Order of two Bloch levels at Γ in a simple cubic lattice with space group Pa3̄

A particle in the infinite continuum has H = −∇² + V, with

V = C₁
C₁ = cos 2x sin 2y sin z + cyclic

Lengths are in units of a/2π and energies of (2πħ/a)²/2m, for a cube of side a. Reciprocal vectors G = (h, j, l) have integer entries, and |G|² = h² + j² + l².

At Bloch vector k = (0, 0, 0), sector A is even under (x, y, z) → (x + π, y, −z + π), and odd under (−x + π, y + π, z) and (x, −y + π, z + π). Sector B is even under (x, −y + π, z + π) and (x + π, y, −z + π), and odd under (−x + π, y + π, z). Bound their lowest levels, E_A and E_B, and Δ = E_B − E_A. “+ cyclic” adds the two images, under x → y → z → x, of all the terms before it in its sum.

Bounds are rounded outwards (lower ones down, upper ones up), and each term in a sum's upper bound is rounded up. Percentages and bounds on Δ come from the printed numbers.

Term by term V ≥ −(1×3) = −3, and subdividing the cell proves V ≥ v = −1.4.

Sector A has symmetrized waves of kinetic energy 1, 2, 2, …, of which six are needed.

function | kinetic energy t | mean square
f₁ = cos y | 1 | 1/2
f₂ = cos 2x sin y sin z | 6 | 1/8
f₃ = sin x cos y sin 2z | 6 | 1/8
f₄ = sin 2x sin 2y cos 2z | 12 | 1/8
f₅ = cos 2x sin 3y sin z | 14 | 1/8
f₆ = sin x cos 3y sin 2z | 14 | 1/8

C₁f₁ = (1/2) f₂ + (1/2) f₃ + (1/2) f₄ + (1/2) f₅ + (1/2) f₆
Vf₁ = 0.5 f₂ + 0.5 f₃ + 0.5 f₄ + 0.5 f₅ + 0.5 f₆

So f₁ has energy θ = 1, and squared couplings (after normalization) w₂ = 0.5²/4 = 0.0625, w₃ = 0.5²/4 = 0.0625, w₄ = 0.5²/4 = 0.0625, w₅ = 0.5²/4 = 0.0625 and w₆ = 0.5²/4 = 0.0625. W = V − v is nonnegative with mean 1.4 in f₁, so Cauchy–Schwarz gives W ≥ |Wf₁⟩⟨Wf₁|/⟨f₁, Wf₁⟩ (Aronszajn). This rank-one term lifts the lowest level of −∇² + v from −0.4 to at least E, for any E between that and the next level, 0.6, at which Σ w/(t + v − E) ≤ 1.4²/(E + 0.4) − 1.4. At E = 0.59 the left side is 0.125/4.01 + 0.0625/10.01 + 0.125/12.01 ≤ 0.032 + 0.007 + 0.011 = 0.050 and the right is at least 0.579, so E_A ≥ 0.59. V averages 0 in f₂, so f₁ + u f₂ has energy (1 + 0.25 u + 1.5 u²)/(1 + 0.25 u²), and u = −0.1 gives E_A ≤ 0.99.

Sector B starts at t = 1, 2, 3, …, of which seven are needed.

function | t | mean square
g₁ = sin y | 1 | 1/2
g₂ = cos 2x cos y sin z | 6 | 1/8
g₃ = sin x sin y sin 2z | 6 | 1/8
g₄ = sin 2x cos 2z | 8 | 1/4
g₅ = sin 2x cos 2y cos 2z | 12 | 1/8
g₆ = cos 2x cos 3y sin z | 14 | 1/8
g₇ = sin x sin 3y sin 2z | 14 | 1/8

C₁g₁ = (1/2) g₂ − (1/2) g₃ + (1/2) g₄ − (1/2) g₅ − (1/2) g₆ + (1/2) g₇
Vg₁ = 0.5 g₂ − 0.5 g₃ + 0.5 g₄ − 0.5 g₅ − 0.5 g₆ + 0.5 g₇

Here θ = 1, and w₂ = 0.5²/4 = 0.0625, w₃ = 0.5²/4 = 0.0625, w₄ = 0.5²/2 = 0.125, w₅ = 0.5²/4 = 0.0625, w₆ = 0.5²/4 = 0.0625 and w₇ = 0.5²/4 = 0.0625. Now W has mean 1.4, and E = 0.59 lies between −0.4 and 0.6. The sum is 0.125/4.01 + 0.125/6.01 + 0.0625/10.01 + 0.125/12.01 ≤ 0.032 + 0.021 + 0.007 + 0.011 = 0.071, against 1.4²/0.99 − 1.4 ≥ 0.579, so E_B ≥ 0.59. V averages 0 in g₄, so g₁ + u g₄ has energy (1 + 0.5 u + 4 u²)/(1 + 0.5 u²), and u = −0.071 gives E_B ≤ 0.99.

So far −0.4 ≤ Δ ≤ 0.4, which leaves the order open. Now let P project on a sector's n functions of least kinetic energy, listed above or not. Ritz's upper bound ignores the rest. Schur's lower bound keeps the couplings to them, but lowers V to −1.4 among them. Aronszajn's lowers W = V + 1.4 ≥ 0 to WP(PWP)⁻¹PW, and also bounds the second level, which Temple's inequality needs.

sector | n | Ritz (upper) | Schur | Aronszajn | Temple | (upper − best lower)/splitting | time
A | 1 | 1.00 | 0.59 | 0.59 | no bound | 2323% | 4 ms
A | 3 | 1.000 | 0.948 | 0.950 | 0.387 | 283% | 4 ms
A | 7 | 1.000 | 0.948 | 0.950 | 0.647 | 283% | 4 ms
A | 19 | 0.976 | 0.957 | 0.958 | 0.768 | 102% | 7 ms
A | 43 | 0.959828 | 0.959764 | 0.959765 | 0.958347 | 0.36% | 13 ms
A | 100 | 0.9597730 | 0.9597684 | 0.9597684 | 0.9595926 | 0.026% | 35 ms
A | 224 | 0.95976864 | 0.95976863 | 0.95976863 | 0.95976852 | 5.7×10⁻⁵% | 0.1 s
B | 1 | 1.00 | 0.59 | 0.59 | no bound | 2323% | 4 ms
B | 3 | 1.000 | 0.926 | 0.930 | 0.516 | 397% | 4 ms
B | 7 | 1.000 | 0.926 | 0.930 | 0.523 | 397% | 5 ms
B | 16 | 0.958 | 0.940 | 0.940 | 0.761 | 102% | 6 ms
B | 38 | 0.94224 | 0.94211 | 0.94211 | 0.93953 | 0.74% | 10 ms
B | 86 | 0.942131 | 0.942119 | 0.942119 | 0.941765 | 0.068% | 23 ms
B | 193 | 0.94211989 | 0.94211987 | 0.94211987 | 0.94211911 | 0.00011% | 0.1 s

Hence −0.01764877 ≤ Δ ≤ −0.01764874, and B is lower. Among all the levels at this k (uncertified), E_A is shared by bands 5 to 7 and E_B is shared by bands 2 to 4.

First-order perturbation theory gives Δ = 0, missing the splitting. Second order gives 1 − 0.125/5 − 0.0625/11 − 0.125/13 ≈ 0.959703 for A, which is provably too low, by about 0.37% of |Δ|. For B it gives 1 − 0.125/5 − 0.125/7 − 0.0625/11 − 0.125/13 ≈ 0.941846, which is provably too low, by about 1.6% of |Δ|.

Against E_B ≈ 0.9421, at n = 7 the Ritz value, 1.0001, is 0.0580 too high and the Schur bound, 0.9266, is 0.0155 too low. The omitted part of the state has mean kinetic energy 7.6 and mean potential −0.04 (uncertified), where the bound assumes −1.4. Giving every omitted function the least of their kinetic energies, 6, makes the Schur bound 0.8820, which multiplies its error by 3.9. Using the floor −3 instead makes the Schur bound 0.8899, which multiplies its error by 3.4.